How low can the lattice energy of rigid-ion GdNbO₄ be, over all crystal structures?

Ions are modelled as classical hard spheres with central point charges: Gd³⁺ of radius 1 Å, Nb⁵⁺ of radius 0.65 Å and O²⁻ of radius 1.4 Å. Two ions that don't overlap have the energy Z_i Z_j/r, with r in Å, so the unit is e²/(4πε₀ Å), about 14.4 eV. The radii only define a model, which needn't reproduce a real compound. Bound E₀, the infimum of the Ewald energy per formula unit over all periodic arrangements with the composition GdNbO₄, at any density and with any cell.

Bounds are rounded outwards (lower ones down, upper ones up). Gaps come from the printed bounds.

Onsager spreads each charge over its ion's surface. By Newton's theorem no pair energy changes, and the total with the self-energies Z²/(2R) is a nonnegative field energy. So E₀ ≥ −(9/1 + 25/0.65 + 16/1.4)/2 ≈ −(9 + 38.4615 + 11.4286)/2 ≥ −29.5. Shells of like sign may overlap, since that only lowers their repulsion. So the cations' shells can grow by δ if the anions' shrink by δ. The best δ solves 9/(1 + δ)² + 25/(0.65 + δ)² = 16/(1.4 − δ)², and δ = 0.54 gives E₀ ≥ −(9/1.54 + 25/1.19 + 16/0.86)/2 ≈ −(5.8442 + 21.0084 + 18.6047)/2 ≥ −22.73.

The contact distances are Gd–Gd 2, Gd–Nb 1.65, Gd–O 2.4, Nb–Nb 1.3, Nb–O 2.05, O–O 2.8, and the radius ratios are 0.71 and 0.46. Each structure type (or its antitype) below has its free parameters tuned within a range and is shrunk until ions touch. Only the nearest shells are listed.
type | O around Gd | O around Nb | touching, to 0.5% | volume (Å³) | E, at most
TlAlF₄ (c/a = 1.68) | 8 at 3.22, 8 at 4.01 | 6 at 2.05, 16 at 4.59 | Nb–O, O–O | 116 | −17.29
zircon (c/a = 0.99) | 4 at 2.40, 4 at 2.66 | 4 at 2.05, 8 at 4.05 | Gd–O, Nb–O, O–O | 107 | −17.05
The first is P4/mmm with a = 4.101 and c/a = 1.683, Gd at (1/2, 1/2, 1/2), Nb at (0, 0, 0), O at (0, 1/2, 0) and (0, 0, 0.297).
The TlAlF₄ type lies 5.44 above the better smearing bound. No shells overlap in it, so all of that is field energy.

More generally, replace each pair energy by a smooth h_ij(r) that is no larger beyond contact. If the matrix of Fourier transforms ĥ_ij(k) is positive semidefinite, the sum of h over all pairs and self-pairs is a sum of squares over k, so E₀ ≥ −[h_GdGd(0) + h_NbNb(0) + 4h_OO(0)]/2. A semidefinite program takes h_ij as a Gaussian-smoothed pair energy plus a polynomial in r² times a Gaussian, and interval arithmetic verifies it. Its dual is the relaxed optimum, a set of neighbour shells (uncertified, and counted only above 0.02 neighbours) that no crystal need have. Gaps are relative to the best lattice energy found.
method | O touching Gd | O touching Nb | h_GdGd(0), h_NbNb(0), h_OO(0) | lower bound | gap | seconds (per Gaussian width)
ionic radii | – | – | 9.000, 38.462, 2.857 | −29.5 | 71% | –
shifted radii | – | – | 5.844, 21.008, 4.651 | −22.73 | 31% | –
degree 3 | 5.08 | 9.63 | 4.540, 15.448, 4.927 | −19.85 | 15% | 1.6
degree 7 | 4.82 | 8.74 | 4.634, 15.741, 4.595 | −19.38 | 12% | 2.3
degree 15 | 4.86 | 8.61 | 4.630, 15.716, 4.582 | −19.34 | 12% | 4.7
degree 23 | 4.87 | 8.61 | 4.629, 15.715, 4.582 | −19.34 | 12% | 9.5
So −19.34 ≤ E₀ ≤ −17.29.

nearest shells | relaxed optimum | TlAlF₄ type
Gd around Gd | 0.11 at 4.21, 6.58 at 6.45 | 4 at 4.10, 4 at 5.80
Nb around Gd | 6.47 at 3.86, 6.55 at 6.09 | 8 at 4.51, 16 at 7.35
O around Gd | 4.87 at 2.40, 10.1 at 4.12 | 8 at 3.22, 8 at 4.01
Nb around Nb | 9.83 at 3.52, 0.46 at 4.26 | 4 at 4.10, 4 at 5.80
O around Nb | 8.61 at 2.05, 20 at 3.75 | 6 at 2.05, 16 at 4.59
O around O | 12 at 2.80, 11.8 at 4.22 | 0.5 at 2.80, 6 at 2.90
Without the hard cores between like charges, the bound falls to −20.36, and the optimum has O–O pairs at 2.29.